Moments of a positive wave function for a sextic potential in two dimensions

(a) A particle in two dimensions has H = −∇² + V with V = 4r⁶ + 4r⁴ + 2r² (ħ²/2m = 1). E₀ is its lowest energy. Enclose E₀ by the method of Handy and Bessis, with no trial state.
(b) E₀ is its lowest energy with angular momentum ℓ = 1. The rest is as in (a).
(c) E₀ is its lowest energy with angular momentum ℓ = 2. The rest is as in (a).

Bounds are rounded outwards (lower ones down, upper ones up). Gaps and percentages come from the rounded numbers as printed.

(a) The ground state has no node, so work among radial states. Here ∇²ψ = ψ″ + ψ′/r, with weight r.

The lowest eigenfunction ψ is positive, so μₙ = (r²ⁿ e^(−r⁴/2 − r²/2), ψ) are moments of a positive measure; set μ₀ = 1. Moving H onto the test function gives Eμₙ = (H(r²ⁿ e^(−r⁴/2 − r²/2)), ψ), which fixes each next moment.

Eμ₀ = 2μ₀ + 9μ₁ gives μ₁ = (E − 2)/9. Now μ₁ ≥ 0, that is E ≥ 2.

Eμ₁ = −4μ₀ + 6μ₁ + 17μ₂ gives μ₂ = (E² − 8E + 48)/153. By Cauchy–Schwarz, μ₀μ₂ − μ₁² ≥ 0, that is −2E² − E + 91 ≥ 0. Its real zeros are near −7.00 and 6.500. It is negative for E ≥ 6.6, so E₀ < 6.6.

Eμ₂ = −16μ₁ + 10μ₂ + 25μ₃ gives μ₃ = (E³ − 18E² + 400E − 1024)/3825. By Cauchy–Schwarz, μ₁μ₃ − μ₂² ≥ 0, that is −2E⁴ + 15E³ + 853E² − 2952E − 5696 ≥ 0. Its real zeros are near −18.9, −1.39, 4.7278 and 23.0. It is negative on [2, 4.72], so E₀ > 4.72.

Eμ₃ = −36μ₂ + 14μ₃ + 33μ₄ gives μ₄ = (E⁴ − 32E³ + 1552E² − 13824E + 57536)/126225. By Cauchy–Schwarz, μ₂μ₄ − μ₃² ≥ 0, that is −2E⁶ + 47E⁵ + 2327E⁴ − 37904E³ − 107728E² − 265600E + 8610048 ≥ 0. Its real zeros are near −31.4, 5.4669, 17.0 and 39.9. It is negative on [5.47, 6.6], so E₀ < 5.47.

So 4.72 ≤ E₀ ≤ 5.47, a gap of 15% of the zero-point energy. Numerically (uncertified) E₀ ≈ 5.169. On the same scale the lower bounds 2.00 and 4.72 miss it by 61% and 8.7%, and the upper bounds 6.60 and 5.47 by 28% and 5.8%.

(b) Writing ψ = re^(iθ)f(r) makes f a radial function in 4 dimensions, with ∇²f = f″ + 3f′/r and weight r³.

The lowest eigenfunction f is positive, so μₙ = (r²ⁿ e^(−r⁴/2 − r²/2), f) are moments of a positive measure; set μ₀ = 1. Moving H onto the test function gives Eμₙ = (H(r²ⁿ e^(−r⁴/2 − r²/2)), f), which fixes each next moment.

Eμ₀ = 4μ₀ + 13μ₁ gives μ₁ = (E − 4)/13. Now μ₁ ≥ 0, that is E ≥ 4.

Eμ₁ = −8μ₀ + 8μ₁ + 21μ₂ gives μ₂ = (E² − 12E + 136)/273. By Cauchy–Schwarz, μ₀μ₂ − μ₁² ≥ 0, that is −2E² + 3E + 358 ≥ 0. Its real zeros are near −12.7 and 14.150. It is negative for E ≥ 14.2, so E₀ < 14.2.

Eμ₂ = −24μ₁ + 12μ₂ + 29μ₃ gives μ₃ = (E³ − 24E² + 784E − 3648)/7917. By Cauchy–Schwarz, μ₁μ₃ − μ₂² ≥ 0, that is −2E⁴ + 27E³ + 1604E² − 11952E − 57488 ≥ 0. Its real zeros are near −25.5, −3.38, 10.462 and 31.9. It is negative on [4, 10.4], so E₀ > 10.4.

So 10.4 ≤ E₀ ≤ 14.2, a gap of 32% of the height above the bottom of the well. Numerically (uncertified) E₀ ≈ 11.78. On the same scale the lower bounds 4.0 and 10.4 miss it by 66% and 12%, and the upper by 21%.

(c) Writing ψ = r²e^(2iθ)f(r) makes f a radial function in 6 dimensions, with ∇²f = f″ + 5f′/r and weight r⁵.

Eμ₀ = 6μ₀ + 17μ₁ gives μ₁ = (E − 6)/17. Now μ₁ ≥ 0, that is E ≥ 6.

Eμ₁ = −12μ₀ + 10μ₁ + 25μ₂ gives μ₂ = (E² − 16E + 264)/425. By Cauchy–Schwarz, μ₀μ₂ − μ₁² ≥ 0, that is −2E² + 7E + 897 ≥ 0. Its real zeros are near −19.5 and 23.000. It is negative for E ≥ 23.1, so E₀ < 23.1.

Eμ₂ = −32μ₁ + 14μ₂ + 33μ₃ gives μ₃ = (E³ − 30E² + 1288E − 8496)/14025. By Cauchy–Schwarz, μ₁μ₃ − μ₂² ≥ 0, that is −2E⁴ + 39E³ + 2707E² − 31704E − 256392 ≥ 0. Its real zeros are near −32.8, −5.65, 16.789 and 41.2. It is negative on [6, 16.7], so E₀ > 16.7.

So 16.7 ≤ E₀ ≤ 23.1, a gap of 33% of the height above the bottom of the well. Numerically (uncertified) E₀ ≈ 19.53. On the same scale the lower bounds 6.0 and 16.7 miss it by 69% and 14%, and the upper by 18%.